Young-diagram inequalities for the SU(3) period-three chain

For each n ∈ ℤ, the sites aₙ, bₙ and cₙ have three states (colours), P swaps two sites, and

H = Σₙ [4 P(aₙ, bₙ) + 6 P(bₙ, cₙ) + P(cₙ, aₙ₊₁)].

Bound the ground-state energy per cell, e, in exact rationals.

Bounds and percentage ranges are rounded outwards (lower ends down, upper ends up), but values after ≈ are rounded to the nearest. The gap and percentages come from the printed bounds.

Averaged over n, let x = ⟨P(aₙ, bₙ)⟩, y = ⟨P(bₙ, cₙ)⟩ and z = ⟨P(cₙ, aₙ₊₁)⟩, so that e = 4x + 6y + z. A block here is two groups of sites, with one coupling inside each and one between them. The sum P(A) of all swaps in a group equals Σ(column − row) over the boxes of its Young diagram, which has at most three rows and is written by row lengths. The swaps across are P(A; B) = P(A ∪ B) − P(A) − P(B), and α⊗β → γ gives the diagrams of A, B and A ∪ B. A block's lowest level is a linear inequality on the means, and a linear program combines these.

Single bonds give x ≥ −1, y ≥ −1 and z ≥ −1, so e ≥ −4 − 6 − 1 = −11. Such blocks of three, four, five or six gain nothing in x, y and z alone.

Bring in the uncoupled p = ⟨P(aₙ, cₙ)⟩, which must cancel in the end:
- 2P(a₁, c₁; b₁) − P(a₁, c₁) is least for [11]⊗[1] → [111], at 2(−3 + 1) − (−1) = −3, tied with [2]⊗[1] → [21], so 2x + 2y − p ≥ −3.
- P(a₁, b₁, a₂; c₁) is least for [21]⊗[1] → [211], at −2 − 0 = −2, so y + z + p ≥ −2.
Then e = 2x + (2x + 2y − p) + 3y + (y + z + p) ≥ −2 − 3 − 3 − 2 = −10. An optimal point is x = −1, y = −1, z = 0, p = −1.

All two-group blocks of up to six among seven consecutive sites (ordered a₁, b₁, c₁, a₂, …), with 18 unknowns, stay at −10. The uncoupled p was picked with hindsight, by trying subsets of the means in this program's certificate.

From above, take products of antisymmetrized blocks. A swap is −1 inside one, and between blocks its mean is the chance of equal colours. Periods of 1, 2, 3 and 4 cells were searched.
- Single sites, repeated every cell: give colour 1 to a₁, colour 2 to b₁ and colour 3 to c₁. Then x = 0, y = 0 and z = 0, so e ≤ 0.
- Pairs, repeated every cell: antisymmetrize b₁c₁ in colours {1, 2}; give colour 3 to a₁. Then x = 0, y = −1 and z = 0, so e ≤ −6.
- Up to three sites, repeated every cell: antisymmetrize a₁b₁c₁ in a singlet. Then x = −1, y = −1 and z = 1/3, so e ≤ −29/3 ≈ −9.6667.

Numerically, weighted clusters of 9 sites certify e ≥ −9.7448 (0.8 s for the best cluster tried), and a matrix-product state of bond dimension 32 certifies e ≤ −9.7410 (1 s). The gap between the rational bounds −10 and −29/3 is 0.333, about 2.5% of the best upper bound's depth below the infinite-temperature energy of 11/3. By the numerical bounds, the rational lower bound's own error is 76 to 78% of that gap.

The matrix-product state has x = −0.9901, y = −0.9934, z = 0.1801 and p = −0.9734 (uncertified). Its excess over −10 is the sum of each inequality's slack times its multiplier:

inequality | slack | multiplier | product
x ≥ −1 | 0.0099 | 2 | 0.0198
2x + 2y − p ≥ −3 | 0.0064 | 1 | 0.0064
y ≥ −1 | 0.0066 | 3 | 0.0198
y + z + p ≥ −2 | 0.2133 | 1 | 0.2133

These products, from the rounded means, add up to 0.2593.